Bounds on the spin states of a dimer of face-sharing t₂g ions with three electrons

The cluster has six orbitals and three electrons, with model parameters in eV:
- ion A: orbitals a, e and e′ at ε = 0, with a raised by 0.3; U = 2.5, J = 0.5
- ion B: orbitals a, e and e′ at ε = −1, with a raised by 0.3; U = 2.5, J = 0.5
Each atom has Σ εᵢnᵢ + U Σ nᵢ↑nᵢ↓, plus Kanamori's (U − 5J/2)nᵢnⱼ − 2J Sᵢ·Sⱼ + J(c†ᵢ↑c†ᵢ↓cⱼ↓cⱼ↑ + h.c.) for each pair of its orbitals. The hopping −t Σσ (c†ᵢσ cⱼσ + h.c.) has t = 0.8 for A(a)–B(a); t = −0.2 for A(e)–B(e) and A(e′)–B(e′).

E(S) is this finite model's lowest energy with total spin S, measured from −1 eV, the rounded minimum without hopping. Which spin is lowest, and how much of the Hilbert space does a proof need?

Bounds are rounded outwards (lower ones down, upper ones up, after a tiny safety margin that can shift even round values). Unless stated otherwise, differences and percentages come from the printed numbers, and those marked ≤ are rounded up.

Write n(s) for an atom with n electrons and spin s. The atomic multiplets used below are
- A: 0(0) at 0; 1(1/2) at 0 and 0.3; 2(1) at 1 and 1.3; 2(0) at 2.341 and 3.759
- B: 1(1/2) at −1 and −0.7; 2(1) at −1 and −0.7; 2(0) at 0.3 and 0.341; 3(3/2) at 0.3; 3(1/2) at 1.717 and 2.883

Sort the states of spin S into classes by the multiplet on each atom. If a state's parts have lengths xₖ, then ⟨H⟩ ≥ Σ fₖxₖ² − 2Σ τₖₗxₖxₗ, where fₖ is class k's atomic energy and τₖₗ, for l < k, is the norm of the hopping between two classes. So this comparison matrix's lowest eigenvalue bounds E(S) from below. H also conserves the parity of the electron count in each of {A(a), B(a)}, {A(e), B(e)} and {A(e′), B(e′)}, so each parity sector can have its own matrix, and E(S) is at least the least of their bounds. Numerically a lowest state lies in (even, odd, even) for S = 1/2 and (odd, odd, odd) for S = 3/2. There the matrix has 16 classes for S = 1/2 and six classes for S = 3/2, of which the table lists the main ones.

class | A B | f | τ to earlier rows, S = 1/2 | τ to earlier rows, S = 3/2 | x² at the bound, S = 3/2 | true weight
1 | 1(1/2) 2(1) | 0 | – | no such state | – | –
2 | 1(1/2) 2(1) | −0.7 + 1 = 0.3 | no such state | – | 0.391 | 0.391
3 | 1(1/2) 2(1) | 0.3 − 1 + 1 = 0.3 | no such state | – | 0.309 | 0.309
4 | 1(1/2) 2(1) | 0.6 | – | no such state | – | –
5 | 0(0) 3(3/2) | 1.3 | no such state | 0.283 to 2, 0.800 to 3 | 0.131 | 0.131
6 | 2(1) 1(1/2) | 1 − 0.7 + 1 = 1.3 | no such state | 0.283 to 2 | 0.015 | 0.015
7 | 2(1) 1(1/2) | 1.3 − 1 + 1 = 1.3 | no such state | 0.800 to 2, 0.283 to 3 | 0.152 | 0.152
8 | 1(1/2) 2(0) | 1.341 | – | no such state | – | –
9 | 1(1/2) 2(0) | 1.6 | – | no such state | – | –
10 | 2(1) 1(1/2) | 1.6 | 0.100 to 4, 0.668 to 8, 0.173 to 9 | no such state | – | –
11 | 2(0) 1(1/2) | 2.341 | 0.127 to 1, 0.668 to 4, 0.0535 to 8, 0.386 to 9 | no such state | – | –
12 | 0(0) 3(1/2) | 2.717 | 0.213 to 1, 0.483 to 4, 0.157 to 8, 0.279 to 9 | no such state | – | –
13 | 2(0) 1(1/2) | 3.759 | 0.118 to 1, 0.717 to 4, 0.0499 to 8, 0.414 to 9 | no such state | – | –
14 | 0(0) 3(1/2) | 3.883 | 0.121 to 1, 0.853 to 4, 0.0677 to 8, 0.492 to 9 | no such state | – | –
the rest | … | … | … | … | 0.002 | 0.002

With their entries unrounded, the whole matrices' lowest eigenvalues are at least −0.2363 and −0.4186. Next, keep all states below a cut in f. Alone they give an upper bound. Keeping their coupling to the rest, whose own block is replaced by floors from its comparison matrix, gives a lower bound. For S = 3/2 the cuts keep 9, 19 and 20 of 20 states. The last row is a verified diagonalization, and the others took 0.2 s in all.

method | E(1/2) | E(3/2)
classes by charge alone | ≥ −1.131 | ≥ −0.814
classes by multiplet | ≥ −0.397 | ≥ −0.419
classes by multiplet and parity | ≥ −0.352 | ≥ −0.419
cut at 1 eV | [−0.352, 0.001] | [−0.419, 0.001]
cut at 3 eV | [−0.124, −0.104] | [−0.419, −0.410]
cut at 6 eV | [−0.123, −0.117] | [−0.419, −0.418]
all states | [−0.1229, −0.1228] | [−0.4186, −0.4185]

For S = 3/2 the multiplet bound in the sector shown is tight to 10⁻⁶ eV before rounding. The ground state is a quartet, and the doublet is 295.6 to 295.8 meV higher. Given its upper bound, the rows down to classes by multiplet already exclude the other spin shown.

With every hopping scaled, the bound by multiplet and parity and a numerical eigenvector give these brackets.

factor | E(1/2) | E(3/2) | width/|E(3/2)|
0.25 | [−0.00459, −0.00445] | [−0.00250, −0.00249] | –
0.5 | [−0.0207, −0.0179] | [−0.00991, −0.00990] | ≤0.11%
1.5 | [−1.010, −0.811] | [−0.94873, −0.94872] | ≤0.01%
2 | [−1.771, −1.589] | [−1.50019, −1.50018] | ≤0.01%